Sturmian bounds for BeHe₂H₂⁹⁺ as a piece of the face-centred cubic lattice

Nuclei 1–5, of charges 1, 2, 2, 4, 1, are fixed at (0,0,1), (0,1,0), (1,0,0), (1,1,1) and (2,2,1), in units of 1/√2. An electron in ℝ³, at distances r₁, …, r₅ from them, has H = −½Δ − 1/r₁ − 2/r₂ − 2/r₃ − 4/r₄ − 1/r₅ in atomic units. We enclose its ground energy E.

Bounds are rounded outwards (lower ones down, upper ones up), and the ratios Mv/v up for E's lower bound and down for its upper one. Gaps and percentages of −E come from the printed bounds.

The point group Cs makes the sites within {2,3} equivalent. The table gives the distances Rᵢⱼ, the potential of the other charges Zⱼ, and ⟨H⟩ (rounded up) in each nucleus's own 1s orbital. Distances, overlaps and matrices are shown rounded, but used unrounded.
site | to 1 | to 2 | to 3 | to 4 | to 5 | Σ Zⱼ/Rᵢⱼ | 1s energy
1 | 0 | 1 | 1 | 1 | 2 | 8.50 | −6.80
2 | 1 | 0 | 1 | 1 | 1.73 | 7.58 | −9.19
4 | 1 | 1 | 1 | 0 | 1 | 6.00 | −13.9
5 | 2 | 1.73 | 1.73 | 1 | 0 | 6.81 | −6.00
Site 4 gives E ≤ −13.9, and merging all 10 units of charge gives E ≥ −50.

In the inner product of −½Δ + k²/2, k/rᵢ = Σₙ Pᵢₙ/n, where Pᵢₙ projects on the n² Sturmians of shell n about site i (hydrogen orbitals, all with exponent k). So H ≥ −k²/2 exactly when K = Σ ZᵢPᵢₙ/n is at most k (Birman–Schwinger). Past shell N, replacing 1/n by 1/(N+1) raises K and gives a lower bound on E, while replacing it by 0 gives an upper bound. As Σₙ Pᵢₙ = 1, either leaves a finite matrix.

For N = 1, K ≤ 5 + ½Σ ZᵢPᵢ₁, and that sum's nonzero eigenvalues are those of Mᵢⱼ = S(Rᵢⱼ)Zⱼ, with the overlap S(R) = (1+kR)e^(−kR). For a positive v, the top one lies between the least and greatest (Mv)ᵢ/vᵢ (Collatz–Wielandt). At k = 7.1, S(1) = 0.0067 and the rest are under 0.0005. With v = 1 the greatest ratio is 4.041. So K ≤ 5 + 4.041/2 ≤ 7.1, and E ≥ −25.205.
For the upper bound, K ≥ Σ ZᵢPᵢ₁. At k = 4, S(1) = 0.092, S(1.73) = 0.0078 and S(2) = 0.0030. Here are M, with its columns summed over equivalent sites, and a v:
M | 1 | 2,3 | 4 | 5 | v | Mv/v
1 | 1 | 0.366 | 0.366 | 0.003 | 0 | –
2 | 0.092 | 2.183 | 0.366 | 0.008 | 1 | 4.381
4 | 0.092 | 0.366 | 4 | 0.092 | 6 | 4.061
5 | 0.003 | 0.031 | 0.366 | 1 | 0 | –
So K reaches 4.061 ≥ 4, and E ≤ −8.

More shells, with k tuned, give these bounds in interval arithmetic. Only functions invariant under Cs are needed, as the ground state is positive.
N | functions | tail 10/(N+1) | lower | upper | gap/(−E) | time
1 | 4 | 5 | −24.6 | −8.3 | 116% | 20 ms
2 | 17 | 10/3 | −18.1 | −9.8 | 59% | 10 ms
3 | 44 | 5/2 | −15.7 | −11.8 | 28% | 20 ms
4 | 90 | 2 | −14.9 | −13.0 | 14% | 30 ms
6 | 259 | 10/7 | −14.38 | −13.77 | 4.3% | 60 ms
8 | 564 | 10/9 | −14.25 | −13.95 | 2.1% | 0.2 s
12 | 1742 | 10/13 | −14.18 | −14.06 | 0.85% | 2.8 s
From N = 8 to 12 the gap falls like N^−2.3. The upper bound passes site 4's −13.9 by N = 8. An uncertified Ritz calculation in 287 Gaussians gives −14.13.

A cut only misprices the weight beyond it. Here, uncertified, are the N = 12 trial state's weights ⟨Pᵢₙ⟩ in percent, the Gaussians' ⟨1/rᵢ⟩ = −∂E/∂Zᵢ, and the same derivative of the N = 2 lower bound.
site | n=1 | 2 | 3 | 4 | 5 | 6 | n>6 | ⟨1/rᵢ⟩ | at N=2
1 | 0.9 | 7.5 | 24.6 | 30.1 | 13.0 | 6.8 | 17.1 | 1.04 | 1.98
2 | 1.8 | 8.6 | 24.5 | 28.9 | 12.6 | 6.7 | 16.9 | 1.08 | 1.99
4 | 88.3 | 10.1 | 1.3 | 0.2 | <0.1 | <0.1 | 0.1 | 3.87 | 5.90
5 | 0.3 | 4.0 | 18.8 | 32.5 | 19.9 | 7.4 | 17.1 | 0.958 | 1.98
So ⟨−½Δ⟩ ≈ −14.13 + 1.04 + 4×1.08 + 4×3.87 + 0.958 ≈ 7.7. Cutting only some sites from 8 shells to 2 drops the lower bound from −14.25 to −16.45 for {2,3} (16% of −E), −14.74 for {5} (3.5%), −14.69 for {1} (3.1%) and −14.26 for {4} (0.071%).

Taking one nucleus away, with the others fixed, releases its repulsion less the rise in E:
removed | N | new E | repulsion lost | net energy released
1 | 11 | [−13.15, −13.02] | 8.5 | [7.34, 7.59]
2 | 10 | [−12.10, −11.96] | [15.15, 15.16] | [12.93, 13.20]
4 | 11 | [−6.115, −6.098] | 24 | [15.91, 16.06]
5 | 11 | [−13.23, −13.11] | [6.80, 6.81] | [5.73, 5.98]
Losing nucleus 4 provably releases most among these.